Order of two Bloch levels at M in a tetragonal lattice with space group P4₂/nbc

A particle in the infinite continuum has H = −∇² + V, with

V = 1.5 C₁ + 2.5 C₂
C₁ = cos 2x cos z − cos 2y cos z
C₂ = sin 2x cos y sin z + cos x sin 2y sin z

The coordinates are the phases bᵢ·r of the cell's reciprocal basis, so ∇² = ∂x² + ∂y² + 0.25∂z², with energies in units of ħ²b₁²/2m. Reciprocal vectors G = (h, j, l) have integer entries, and |G|² = h² + j² + 0.25l².

At Bloch vector k = (1/2, 1/2, 0), sector A is odd under (x, y, z) → (−y, −x, z + π), (y + π, x + π, z + π) and (−x, −y, −z). Sector B is odd under (y + π, x + π, z + π) and (y + π, −x, −z + π). Bound their lowest levels, E_A and E_B, and Δ = E_B − E_A.

Bounds and percentage ranges are rounded outwards (lower limits down, upper ones up), and each term in a sum's upper bound is rounded up. Percentages, and bounds on Δ for this V, come from the printed numbers.

Term by term V ≥ −(1.5×2 + 2.5×2) = −8, and subdividing the cell proves V ≥ v = −3.85.

Sector A has symmetrized waves of kinetic energy 0.5, 0.75, 1.5, …, of which seven are needed.

function | kinetic energy t | mean square
f₁ = sin(x/2 + y/2) | 0.5 | 1/2
f₂ = cos(3x/2 + y/2) sin z + cos(x/2 + 3y/2) sin z | 2.75 | 1/2
f₃ = sin(3x/2 − y/2) cos z + sin(x/2 − 3y/2) cos z | 2.75 | 1/2
f₄ = cos(3x/2 − 3y/2) sin z | 4.75 | 1/4
f₅ = sin(5x/2 + y/2) cos z − sin(x/2 + 5y/2) cos z | 6.75 | 1/2
f₆ = cos(5x/2 − y/2) sin z + cos(x/2 − 5y/2) sin z | 6.75 | 1/2
f₇ = cos(5x/2 + 3y/2) sin z + cos(3x/2 + 5y/2) sin z | 8.75 | 1/2

C₁f₁ = −(1/2) f₃ + (1/2) f₅
C₂f₁ = (1/4) f₂ + (1/2) f₄ − (1/4) f₆ − (1/4) f₇
Vf₁ = 0.625 f₂ − 0.75 f₃ + 1.25 f₄ + 0.75 f₅ − 0.625 f₆ − 0.625 f₇

So f₁ has energy θ = 0.5, and squared couplings (after normalization) w₂ = 0.625² = 0.390625, w₃ = 0.75² = 0.5625, w₄ = 1.25²/2 = 0.78125, w₅ = 0.75² = 0.5625, w₆ = 0.625² = 0.390625 and w₇ = 0.625² = 0.390625. W = V − v is nonnegative with mean 3.85 in f₁, so Cauchy–Schwarz gives W ≥ |Wf₁⟩⟨Wf₁|/⟨f₁, Wf₁⟩ (Aronszajn). This rank-one term lifts the lowest level of −∇² + v from −3.35 to at least E, for any E between that and the next level, −3.1, at which Σ w/(t + v − E) ≤ 3.85²/(E + 3.35) − 3.85. At E = −3.11 the left side is 0.953125/2.01 + 0.78125/4.01 + 0.953125/6.01 + 0.390625/8.01 ≤ 0.475 + 0.195 + 0.159 + 0.049 = 0.878 and the right is at least 57.91, so E_A ≥ −3.11. V averages 0 in f₃, so f₁ + u f₃ has energy (0.5 − 1.5 u + 2.75 u²)/(1 + u²), and u = 0.3 gives E_A ≤ 0.28.

Sector B starts at t = 0.5, 1.5, 1.5, …, of which six are needed.

function | t | mean square
g₁ = cos(x/2 + y/2) − sin(x/2 − y/2) | 0.5 | 1
g₂ = [sin(3x/2 + y/2) − cos(3x/2 − y/2) + sin(x/2 + 3y/2) + cos(x/2 − 3y/2)] sin z | 2.75 | 1
g₃ = [sin(3x/2 + y/2) + cos(3x/2 − y/2) + sin(x/2 + 3y/2) − cos(x/2 − 3y/2)] cos z | 2.75 | 1
g₄ = [cos(5x/2 + y/2) − sin(5x/2 − y/2) − cos(x/2 + 5y/2) + sin(x/2 − 5y/2)] cos z | 6.75 | 1
g₅ = [cos(5x/2 + y/2) + sin(5x/2 − y/2) − cos(x/2 + 5y/2) − sin(x/2 − 5y/2)] sin z | 6.75 | 1
g₆ = [sin(5x/2 + 3y/2) + cos(5x/2 − 3y/2) + sin(3x/2 + 5y/2) − cos(3x/2 − 5y/2)] sin z | 8.75 | 1

C₁g₁ = (1/2) g₃ + (1/2) g₄
C₂g₁ = (1/4) g₂ + (1/4) g₅ + (1/4) g₆
Vg₁ = 0.625 g₂ + 0.75 g₃ + 0.75 g₄ + 0.625 g₅ + 0.625 g₆

Here θ = 0.5, and w₂ = 0.625² = 0.390625, w₃ = 0.75² = 0.5625, w₄ = 0.75² = 0.5625, w₅ = 0.625² = 0.390625 and w₆ = 0.625² = 0.390625. Now W has mean 3.85, and E = −2.36 lies between −3.35 and −2.35. The sum is 0.953125/1.26 + 0.953125/5.26 + 0.390625/7.26 ≤ 0.757 + 0.182 + 0.054 = 0.993, against 3.85²/0.99 − 3.85 ≥ 11.122, so E_B ≥ −2.36. V averages 0 in g₃, so g₁ + u g₃ has energy (0.5 + 1.5 u + 2.75 u²)/(1 + u²), and u = −0.3 gives E_B ≤ 0.28.

So far −2.64 ≤ Δ ≤ 3.39, which leaves the order open. Now let P project on a sector's n functions of least kinetic energy, listed above or not. Ritz's upper bound ignores the rest. Schur's lower bound keeps the couplings to them, but lowers V to −3.85 among them. Aronszajn's lowers W = V + 3.85 ≥ 0 to WP(PWP)⁻¹PW, and also bounds the second level, which Temple's inequality needs.

sector | n | Ritz (upper) | Schur | Aronszajn | Temple | (upper − best lower)/splitting | time
A | 1 | 0.50 | −3.11 | −3.11 | no bound | 3553% | 4 ms
A | 3 | 0.50 | −1.69 | −1.45 | no bound | 1919% | 5 ms
A | 7 | 0.14 | −1.03 | −0.77 | no bound | 896% | 5 ms
A | 18 | −0.03 | −0.40 | −0.35 | no bound | 315% | 6 ms
A | 40 | −0.212 | −0.235 | −0.233 | −1.685 | 21% | 10 ms
A | 91 | −0.2264 | −0.2290 | −0.2289 | −0.4736 | 2.5% | 24 ms
A | 205 | −0.228527 | −0.228547 | −0.228547 | −0.231973 | 0.020% | 0.1 s
A | 280 | −0.2285414 | −0.2285449 | −0.2285448 | −0.2292869 | 0.0033% | 0.2 s
B | 1 | 0.50 | −2.36 | −2.36 | no bound | 2815% | 4 ms
B | 3 | 0.50 | −1.63 | −1.39 | no bound | 1860% | 4 ms
B | 8 | 0.11 | −0.36 | −0.29 | −12.20 | 394% | 4 ms
B | 18 | 0.09 | −0.32 | −0.27 | −3.37 | 354% | 5 ms
B | 41 | −0.107 | −0.134 | −0.132 | −0.475 | 25% | 10 ms
B | 91 | −0.1256 | −0.1272 | −0.1272 | −0.1666 | 1.6% | 26 ms
B | 202 | −0.126928 | −0.126945 | −0.126945 | −0.127658 | 0.017% | 0.1 s
B | 280 | −0.1269411 | −0.1269434 | −0.1269434 | −0.1270631 | 0.0023% | 0.4 s

Hence 0.1015980 ≤ Δ ≤ 0.1016037, and A is lower. Among all the levels at this k (uncertified), E_A is shared by bands 1 and 2 and E_B is shared by bands 3 and 4.

First-order perturbation theory gives Δ = 0, missing the splitting. Second order gives 0.5 − 0.953125/2.25 − 0.78125/4.25 − 0.953125/6.25 − 0.390625/8.25 ≈ −0.30728 for A, which is provably too low, by 77% to 78% of |Δ|. For B it gives 0.5 − 0.953125/2.25 − 0.953125/6.25 − 0.390625/8.25 ≈ −0.12346, which is provably too high, by about 3.4% of |Δ|.

By Hellmann–Feynman, ⟨C⟩ is a level's slope in that term's amplitude. Every term has mean 0 in f₁ and g₁. The means in the converged states are uncertified, and the last column is proved.

term | mean in state A | in state B | Δ without the term
C₁ | −0.32 | −0.38 | [0.136, 0.137]
C₂ | −0.34 | −0.27 | [−0.000001, 0.000001]